Combining N-representability conditions on a budget: 8 electrons in 7 orbitals of the anion C=[C-]O

The anion C₂H₃O⁻ (SMILES C=[C-]O, with its heavy atoms numbered from the left). Bond lengths in Å: C1–C2 1.34; C1–H5 1.13. We keep 8 electrons in 7 localized RHF/6-31G orbitals, and freeze the other 16. Filled in the mean field: 1 = σ(C1–C2), 2 = σ(C1–H5), 3 = sp(C2), 4 = π(C1–C2). Empty: 5 = π*(C1–C2), 6 = σ*(C1–H5), 7 = σ*(C1–C2).

H = Σ h_pq E_pq + ½ Σ (pq|rs)(E_pq E_rs − δ_qr E_ps), where E_pq = a_p†a_q + b_p†b_q, and a and b annihilate up and down electrons. Our bounds are for this finite model, defined by these rounded integrals, with h_pq = h_qp, (pq|rs) = (qp|rs) = (rs|pq) and all others zero. Repulsion integrals under 15 were replaced by their mean field. All energies are in millihartree.
h11 = −3950, h22 = −3064, h33 = −2743, h44 = −2941, h55 = −2741, h66 = −2364, h77 = −2648, h12 = −116, h13 = −55, h16 = −6, h17 = −40, h23 = 128, h26 = −429, h27 = −108, h36 = 5, h37 = 165, h45 = −23, h67 = −75
(11|11) = 755, (11|22) = 392, (11|33) = 430, (11|44) = 504, (11|55) = 513, (11|66) = 432, (11|77) = 674, (22|22) = 651, (22|33) = 228, (22|44) = 390, (22|55) = 331, (22|66) = 616, (22|77) = 395, (33|33) = 630, (33|44) = 344, (33|55) = 471, (33|66) = 251, (33|77) = 452, (44|44) = 458, (44|55) = 433, (44|66) = 408, (44|77) = 483, (55|55) = 514, (55|66) = 353, (55|77) = 519, (66|66) = 630, (66|77) = 435, (77|77) = 655
(13|13) = 20, (14|14) = 62, (15|15) = 27, (16|16) = 22, (17|17) = 143, (24|24) = 24, (25|25) = 15, (26|26) = 154, (27|27) = 18, (34|34) = 18, (35|35) = 54, (37|37) = 30, (45|45) = 115, (46|46) = 17, (47|47) = 26, (57|57) = 41, (67|67) = 25
(11|13) = −18, (11|16) = −23, (11|23) = −24, (11|26) = 106, (11|27) = 30, (11|37) = −45, (22|12) = 20, (22|13) = −25, (22|16) = 29, (22|17) = 78, (22|36) = −39, (22|37) = −30, (22|45) = 98, (33|13) = 25, (33|16) = −15, (33|17) = −91, (33|26) = 39, (33|27) = 24, (33|36) = 57, (33|37) = 22, (33|45) = −112, (44|17) = 33, (44|23) = −16, (44|26) = 86, (44|37) = −30, (44|45) = 42, (55|17) = −47, (55|26) = 72, (55|27) = 18, (55|36) = 21, (55|45) = −53, (66|13) = −24, (66|16) = 19, (66|17) = 90, (66|36) = −37, (66|37) = −33, (66|45) = 99, (77|16) = −20, (77|23) = −19, (77|26) = 107, (77|27) = 22, (77|37) = −31
(12|16) = 15, (13|17) = −21, (13|45) = −18, (14|24) = 17, (14|25) = 15, (14|35) = −27, (14|57) = 44, (15|35) = 18, (15|47) = 23, (15|57) = −15, (16|67) = 19, (17|26) = 36, (17|36) = −23, (17|37) = −17, (17|45) = 97, (23|26) = −16, (24|25) = 18, (24|46) = 17, (26|45) = 33, (27|67) = 17, (34|35) = −29, (35|57) = −23, (36|45) = −26, (37|45) = −15

What is the best lower bound on the energy E of the lowest singlet that we can find, if the conditions that we add to P, Q and G may cost 1200 in all? The variational 2-RDM (two-electron reduced density matrix) lower bound, or bootstrap, is a semidefinite program. Its unknowns are the one- and two-body moments (expectation values), and it minimizes ⟨H⟩ under conditions that the true state meets. The moments that it finds, the minimizer, need not be those of any state. They can be taken real, and averaged over spin rotations and the changes of orbitals' signs that leave H unchanged. We start with the sum rules ⟨N⟩ = 8, ⟨E_pq N⟩ = 8⟨E_pq⟩ and ⟨S²⟩ = 0, and with ⟨O†O⟩ ≥ 0 for every O that removes two electrons (the P condition), adds two (Q) or moves one (G).

For orbital 1, say, α1 = a1†a1, β1 = b1†b1, α1′ = 1 − α1, n1 = E11, m1 = 2 − n1, S1 is its spin, and s1 and d1 project on single and double occupation. A configuration lists the number of electrons in each orbital. The upper bound comes from a truncated configuration-interaction (CI) trial state, here multireference CISD (up to two electrons moved from 2222000, 2220200 or 2022020), at −14062.876. Its main configurations, with their weights rounded down, are 2222000 95.1%, 2220200 1.7%, 2022020 0.77%, 1221101 0.72%, 2221100 0.34%, 2202200 0.33%. We build several such states with the help of full CI, which is affordable here, and pick one with a small error. Full CI also guides the search, by showing how much is left to gain. Numbers are computed in floating point unless they are called proved. Proved bounds are rounded outwards. Unproved energies and gains can be off by 1 in their last digit, as we round them so that they add up. Working uses the printed numbers, an expectation value given without working uses the unrounded moments, and a 0 may be a small number rounded.

P, Q and G give −14069.021, which leaves a gap of 6.145. We show a few of the moments, rounded, in units of 10⁻⁴. We mostly pick ones that differ a lot from the trial state's, or that a test below depends on.
moment | meaning | trial state | minimizer
d7 | σ*(C1–C2) doubly occupied | 32 | 56
n5 | electrons in π*(C1–C2) | 580 | 705
m3n6 | holes in sp(C2) times electrons in σ*(C1–H5) | 33 | 153
n5n6 | electrons in π*(C1–C2) times electrons in σ*(C1–H5) | 39 | 220
S4·S7 | spin correlation of π(C1–C2) and σ*(C1–C2) | 18 | 31
S5·S7 | spin correlation of π*(C1–C2) and σ*(C1–C2) | −30 | −45
E71² | a pair from σ(C1–C2) to σ*(C1–C2) | −1012 | −1194
Against the trial state, the minimizer changes the terms of H that move no electrons by +10.15. Among the others, it saves most on moving a pair from σ(C1–C2) to σ*(C1–C2) (−2.59), then two electrons from sp(C2) and π(C1–C2) to π*(C1–C2) and σ*(C1–H5) (−2.22), then an electron from π(C1–C2) to π*(C1–C2) (−1.65).
With K = n5 + n6 + n7 electrons excited, ⟨K(K − 1)⟩/⟨K⟩ would be 1 for double excitations alone. It is 1.01 in the trial state and 1.61 in the minimizer, whose excitations come in larger bunches.

Erdahl's T1 condition is ⟨O†O + OO†⟩ ≥ 0 for any sum O of products of three annihilators. The three-body terms cancel. T2 is like T1, but for products of a creator followed by two annihilators. The negative eigenvalues of the whole T1 matrix, over spin orbitals, add up to −1270 in those units, with most weight on products of the orbitals 246 (11%), 126 (9%), 157 (9%) and 357 (6%). Those of T2 add up to −6566, led by 5†26 (4%), 7†26 (2%), 4†45 (2%) and 6†56 (2%).

To find the numbered tests, we scan thousands of simple inequalities at the minimizer, and pick a few that it breaks, favouring short ones with a large estimated gain.

(1) The spin of π(C1–C2) can couple to σ*(C1–C2) only while that holds one electron, and S4·S7 is −¾ in a singlet and ¼ in a triplet. So S4·S7 ≤ ¼ s7.
⟨¼ s7 − S4·S7⟩ = ¼(76) − 31 = −12, which is impossible. The trial state gives 5.4.

(2) The spin of σ*(C1–C2) can't pair fully with σ(C1–C2) and π*(C1–C2) at once. They have spin j ≤ 1, and its product with a spin ½ is at least −(j + 1)/2. So S7·(S1 + S5) ≥ −s7.
⟨s7 + S1·S7 + S5·S7⟩ = 76 + (−47) + (−45) = −16, which is impossible. The trial state gives 13.1.

(3) X = α2′ + α3′ − α6 takes integer values, so X(X − 1) ≥ 0.
⟨½X(X − 1)⟩ = ⟨α6 + α2′α3′ − α2′α6 − α3′α6⟩ = 119 + 21 − 98 − 47 = −5, which is impossible. The trial state gives 2.8.

(4) W = 3 S1·S7 − 5 S4·S7 vanishes unless σ*(C1–C2) has an unpaired electron. If only orbital 1 has one too, W ≥ −9/4, and if only 4 has, W ≥ −5/4. If both have, W is −½ in the quartet and −3 or 4 in the doublets. So W ≥ −3 s7.
⟨3 s7 + 3 S1·S7 − 5 S4·S7⟩ = 3(76) + 3(−47) − 5(31) = −68, which is impossible. The trial state gives 39. Mixing in 68/107 ≈ 64% of the trial state would repair it, so alone it can close at most that much of the gap.

Braces limit O to some orbitals. Three sets in braces give the orbitals for each of O's three factors. Doublet or quartet limits O to that spin. We can ask that a few orbitals have a positive reduced density matrix, with only the electron numbers and spins that the other orbitals can complete. Its higher moments are new unknowns, shared with any other condition on those orbitals.
A condition's cost is its number of Lagrange multipliers: one for an equation or inequality, and r(r + 1)/2 for each spin block with r rows, which makes 3724 for P, Q and G. Its least eigenvalue is that of its matrix at the current minimizer, in the moments' units, with a row for each distinct product of operators. Its gain is the rise in the bound when we add it and solve again. A density matrix has a row for each allowed state. Higher moments are chosen to make the least eigenvalue as large as possible, even where kept conditions share them.
These are the candidates, each tried on its own. Some come from the tests. The others are of types drawn at random, with any orbitals picked from many choices for a large estimated gain, at this minimizer or at the one with another candidate added.
condition | cost | least eigenvalue | gain
(a) (4) alone | 1 | – | 0.071
(b) density matrix of {1,5,7} | 105 | −0.56 | 0.185
(c) quartet T1 on {1,2,3,4,6,7} | 210 | −17 | 0.371
(d) T1 on {1,2,3,6} | 220 | −18 | 0.330
(e) quartet T2 on {1,4,5,7} | 300 | −20 | 0.404
(f) doublet T1 on {3,7}{4,5}{1,3,6,7} | 300 | −21 | 0.443
(g) density matrices of {1,3,7}, {2,3,6} and {4,5,7} | 315 | −2.2 | 0.975
(h) doublet T2 on {2,3,6}†{3,6}{1,2,7} | 666 | −20 | 0.308

Do the gains add? We try some pairs.
conditions | cost | sum of their gains | gain together
(a) and (c) | 211 | 0.442 | 0.438
(a) and (e) | 301 | 0.475 | 0.404
(b) and (c) | 315 | 0.556 | 0.547
(b) and (g) | 420 | 1.160 | 1.098
(b) and (h) | 771 | 0.493 | 0.427
(c) and (h) | 876 | 0.679 | 0.563
(d) and (e) | 520 | 0.734 | 0.714
(d) and (f) | 520 | 0.773 | 0.734
(d) and (h) | 886 | 0.638 | 0.553
(e) and (f) | 600 | 0.847 | 0.679
(e) and (g) | 615 | 1.379 | 1.190
(f) and (h) | 966 | 0.751 | 0.691
Of these pairs, (e) and (g) overlap most, by 0.189. No pair gains much more than its parts.

These are all the combinations that fit the budget and leave no room for another candidate.
conditions | cost | sum of their gains | gain together
(a), (b), (c), (d), (e) and (f) | 1136 | 1.804 | 1.047
(a), (b), (c), (d), (e) and (g) | 1151 | 2.336 | 1.465
(a), (b), (c), (d), (f) and (g) | 1151 | 2.375 | 1.500
(a), (b), (c) and (h) | 982 | 0.935 | 0.684
(a), (b), (d) and (h) | 992 | 0.894 | 0.675
(a), (b), (e), (f) and (g) | 1021 | 2.078 | 1.426
(a), (b), (e) and (h) | 1072 | 0.968 | 0.730
(a), (b), (f) and (h) | 1072 | 1.007 | 0.719
(a), (b), (g) and (h) | 1087 | 1.539 | 1.231
(a), (c), (d) and (h) | 1097 | 1.080 | 0.695
(a), (c), (e), (f) and (g) | 1126 | 2.264 | 1.486
(a), (c), (e) and (h) | 1177 | 1.154 | 0.884
(a), (c), (f) and (h) | 1177 | 1.193 | 0.854
(a), (c), (g) and (h) | 1192 | 1.725 | 1.277
(a), (d), (e), (f) and (g) | 1136 | 2.223 | 1.475
(a), (d), (e) and (h) | 1187 | 1.113 | 0.893
(a), (d), (f) and (h) | 1187 | 1.152 | 0.924
We keep (a), (b), (c), (d), (f) and (g). Adding up the separate gains would have made the same choice.

The gap is now 4.645. What is still wrong with the minimizer?
moment | meaning | trial state | minimizer
n5 | electrons in π*(C1–C2) | 580 | 673
m4n5 | holes in π(C1–C2) times electrons in π*(C1–C2) | 871 | 1005
n5n6 | electrons in π*(C1–C2) times electrons in σ*(C1–H5) | 39 | 153
E65² | a pair from π*(C1–C2) to σ*(C1–H5) | 43 | 105
E63E54 | electrons from sp(C2) to σ*(C1–H5) and from π(C1–C2) to π*(C1–C2) | 868 | 1196
Against the trial state, the minimizer changes the terms of H that move no electrons by +9.17. Among the others, it saves most on moving two electrons from sp(C2) and π(C1–C2) to π*(C1–C2) and σ*(C1–H5) (−1.71), then an electron from π(C1–C2) to π*(C1–C2) (−1.69), then two electrons from σ(C1–C2) and π(C1–C2) to π*(C1–C2) and σ*(C1–C2) (−1.43).
⟨K(K − 1)⟩/⟨K⟩ is 1.37, against 1.01 in the trial state.

The negative eigenvalues of T1 add up to −607, led by 246 (13%), 455 (7%), 157 (6%) and 457 (5%). Those of T2 add up to −3316, led by 5†26 (4%), 4†17 (3%), 4†45 (2%) and 5†17 (2%).

(5) This tests the amplitude for moving a pair from sp(C2) to π*(C1–C2) with the T1 operators u = a4a5b5, v = a4a6b6 and w = a3b3a4, writing (u,v) for ⟨u†v + vu†⟩.
(u,u) = ⟨α4α5β5 + α4′α5′β5′⟩ = ⟨α4′ − α4′α5 − α4′β5 + α5β5⟩ = 292 − 285 − 218 + 246 = 35
(v,v) = ⟨α4α6β6 + α4′α6′β6′⟩ = ⟨α4′ − α4′α6 − α4′β6 + α6β6⟩ = 292 − 30 − 34 + 98 = 326
(w,w) = ⟨α3β3α4 + α3′β3′α4′⟩ = ⟨1 − α3′ − β3′ − α4′ + α3′β3′ + α3′α4′ + β3′α4′⟩ = 10000 − 81 − 81 − 292 + 45 + 19 + 26 = 9636
(u,v) = ⟨a6†b6†b5a5⟩ = 52
(u,w) = ⟨a5†b5†b3a3⟩ = −599
(v,w) = ⟨a6†b6†b3a3⟩ = 34
For O = 17u − 3v + w, (O,O) = 289(35) + 9(326) + 9636 − 102(52) + 34(−599) − 6(34) = −3189, which is impossible. The trial state gives 2517.

T2′ extends T2 by letting each of its two squares add its own single annihilators, on any of the same orbitals, to O.
Leaving out each addition in turn would lose 0.000, 0.086, 0.083, 0.047, 0.167 and 0.568. So (4) could now be dropped. For comparison, P, Q and G would leave 2.397 with all of T1 at a cost of 6958, or 0.539 with all of T2′ at a cost of 74781.

For the conditions that we kept, the Lagrange multipliers write H as a constant plus terms with nonnegative expectation values (a sum-of-squares certificate, too long to print). Rounding them and the trial state, checking in exact arithmetic and rounding the result outwards proves −14067.522 ≤ E ≤ −14062.876.
Evaluating the certificate in the trial state shows where the remaining gap is, rounded so as to add up: 0.415 in P, 0.817 in Q, 2.541 in G, 0.118 in the density matrix of {1,5,7}, 0.204 in quartet T1 on {1,2,3,4,6,7}, 0.112 in T1 on {1,2,3,6}, 0.184 in doublet T1 on {3,7}{4,5}{1,3,6,7} and 0.254 in the density matrices of {1,3,7}, {2,3,6} and {4,5,7}. The other condition has under 0.001. Full CI gives −14063.240, so 0.364 of the gap is the trial state's own error.